Concavity in a coupling for a lattice exciton on an open chain of four sites

The bonds ⟨ij⟩ are 1–2, 2–3, 3–4. An electron hops with amplitude −t and a hole with −t′. They have energy U on the same site and V on bonded sites. Bound the lowest eigenvalue E(U) over the whole range given, and at its midpoint the ground-state mean O of dH/dU, which is the projector on sharing a site.
  (a) t = 2; t′ = 2; V = −1; −4 ≤ U ≤ 0
  (b) t = 1; t′ = 2; V = −2; −14 ≤ U ≤ −10
  (c) t = 1; t′ = 2 on 2–3 and 3 elsewhere; V = 0; −14 ≤ U ≤ −10

Bounds are rounded outwards (lower ones down, upper ones up). Percentages come from the rounded numbers as printed.

(a) Let ψ depend on the particles' sites, in the order named. No off-diagonal element is positive, so by Perron–Frobenius some ground state is nonnegative and has every symmetry. Up to the site permutation (1 4)(2 3), the amplitudes (with their weights) are ψ₁ on [1,1] (2), ψ₂ on [1,2] (2), ψ₃ on [1,3] (2), ψ₄ on [1,4] (2), ψ₅ on [2,1] (2), ψ₆ on [2,2] (2), ψ₇ on [2,3] (2), ψ₈ on [2,4] (2). The weight w counts the configurations that share an amplitude. H is symmetric for the squared norm Σ wψ², and ⟨H⟩ = Σ wψ(Hψ)/Σ wψ². On the amplitudes, H acts as
  (Hψ)₁ = Uψ₁ − 2ψ₂ − 2ψ₅
  (Hψ)₂ = −2ψ₁ − ψ₂ − 2ψ₃ − 2ψ₆
  (Hψ)₃ = −2ψ₂ − 2ψ₄ − 2ψ₇
  (Hψ)₄ = −2ψ₃ − 2ψ₈
  (Hψ)₅ = −2ψ₁ − ψ₅ − 2ψ₆ − 2ψ₈
  (Hψ)₆ = −2ψ₂ − 2ψ₅ + Uψ₆ − 4ψ₇
  (Hψ)₇ = −2ψ₃ − 4ψ₆ − ψ₇ − 2ψ₈
  (Hψ)₈ = −2ψ₄ − 2ψ₅ − 2ψ₇

For any positive ψ, the lowest level is a weighted average of the entry-by-entry ratios Hψ/ψ, as the overlap of ψ with that nonnegative ground state shows. So the least ratio is a lower bound (Barta). Barta's bound at the two ends:
  at U = −4, ψ = (22, 25, 17, 8, 25, 55, 38, 17) gives Hψ = (−188, −213, −142, −68, −213, −472, −326, −142) and E ≥ −472/55 ≥ −8.59
  at U = 0, ψ = (22, 37, 33, 19, 37, 55, 59, 33) gives Hψ = (−148, −257, −230, −132, −257, −384, −411, −230) and E ≥ −384/55 ≥ −6.99
A minimum of linear functions is concave, so in between E lies above the chord through these bounds: E ≥ −6.99 + 0.4U.

The trial state (6, 8, 6, 3, 8, 14, 12, 6) gives
  E ≤ [−384 − 960 − 552 − 144 − 960 − 2240 − 2208 − 552 + (72 + 392)U]/(72 + 128 + 72 + 18 + 128 + 392 + 288 + 72) = (−8000 + 464U)/1170,
so −7.790 ≤ E(−2) ≤ −7.63. The midpoint's ground state is a trial state at both ends, so E(midpoint ± s) ≤ E(midpoint) ± sO. Thus (−6.99 + 7.63)/2 ≤ O ≤ (−7.63 + 8.59)/2, or 0.320 ≤ O ≤ 0.480. Numerically (uncertified) E(−2) ≈ −7.634 and O ≈ 0.396, so the range is 40% of |O|.

(b) Now
  (Hψ)₁ = Uψ₁ − 2ψ₂ − ψ₅
  (Hψ)₂ = −2ψ₁ − 2ψ₂ − 2ψ₃ − ψ₆
  (Hψ)₃ = −2ψ₂ − 2ψ₄ − ψ₇
  (Hψ)₄ = −2ψ₃ − ψ₈
  (Hψ)₅ = −ψ₁ − 2ψ₅ − 2ψ₆ − ψ₈
  (Hψ)₆ = −ψ₂ − 2ψ₅ + Uψ₆ − 3ψ₇
  (Hψ)₇ = −ψ₃ − 3ψ₆ − 2ψ₇ − 2ψ₈
  (Hψ)₈ = −ψ₄ − ψ₅ − 2ψ₇

Barta's bound at the two ends:
  at U = −14, ψ = (21, 8, 3, 1, 10, 54, 13, 3) gives Hψ = (−320, −118, −31, −9, −152, −823, −197, −37) and E ≥ −823/54 ≥ −15.25
  at U = −10, ψ = (18, 9, 3, 1, 12, 45, 15, 4) gives Hψ = (−210, −105, −35, −10, −136, −528, −176, −43) and E ≥ −176/15 ≥ −11.74
The chord gives E ≥ −2.965 + 0.8775U.

The trial state (5, 2, 1, 0, 3, 14, 4, 1) gives
  E ≤ [−70 − 120 − 16 − 240 − 560 − 424 − 22 + (50 + 392)U]/(50 + 8 + 2 + 18 + 392 + 32 + 2) = (−1452 + 442U)/504,
so −13.495 ≤ E(−12) ≤ −13.4. The ends then give (−11.74 + 13.4)/2 ≤ O ≤ (−13.4 + 15.25)/2, or 0.830 ≤ O ≤ 0.925. Numerically E(−12) ≈ −13.420 and O ≈ 0.881, so the range is 11% of |O|.

(c) Now
  (Hψ)₁ = Uψ₁ − 3ψ₂ − ψ₅
  (Hψ)₂ = −3ψ₁ − 2ψ₃ − ψ₆
  (Hψ)₃ = −2ψ₂ − 3ψ₄ − ψ₇
  (Hψ)₄ = −3ψ₃ − ψ₈
  (Hψ)₅ = −ψ₁ − 3ψ₆ − ψ₈
  (Hψ)₆ = −ψ₂ − 3ψ₅ + Uψ₆ − 3ψ₇
  (Hψ)₇ = −ψ₃ − 3ψ₆ − 3ψ₈
  (Hψ)₈ = −ψ₄ − ψ₅ − 3ψ₇

Barta's bound at the two ends:
  at U = −14, ψ = (26, 9, 3, 1, 12, 52, 11, 3) gives Hψ = (−403, −136, −32, −12, −185, −806, −168, −46) and E ≥ −31/2 = −15.5
  at U = −10, ψ = (20, 9, 3, 2, 12, 39, 11, 4) gives Hψ = (−239, −105, −35, −13, −141, −468, −132, −47) and E ≥ −12
The chord gives E ≥ −3.25 + 0.875U.

The trial state (7, 3, 1, 0, 4, 15, 4, 1) gives
  E ≤ [−182 − 228 − 20 − 424 − 810 − 392 − 32 + (98 + 450)U]/(98 + 18 + 2 + 32 + 450 + 32 + 2) = (−2088 + 548U)/634,
so −13.750 ≤ E(−12) ≤ −13.66. The ends then give (−12 + 13.66)/2 ≤ O ≤ (−13.66 + 15.5)/2, or 0.830 ≤ O ≤ 0.920. Numerically E(−12) ≈ −13.684 and O ≈ 0.881, so the range is 10% of |O|.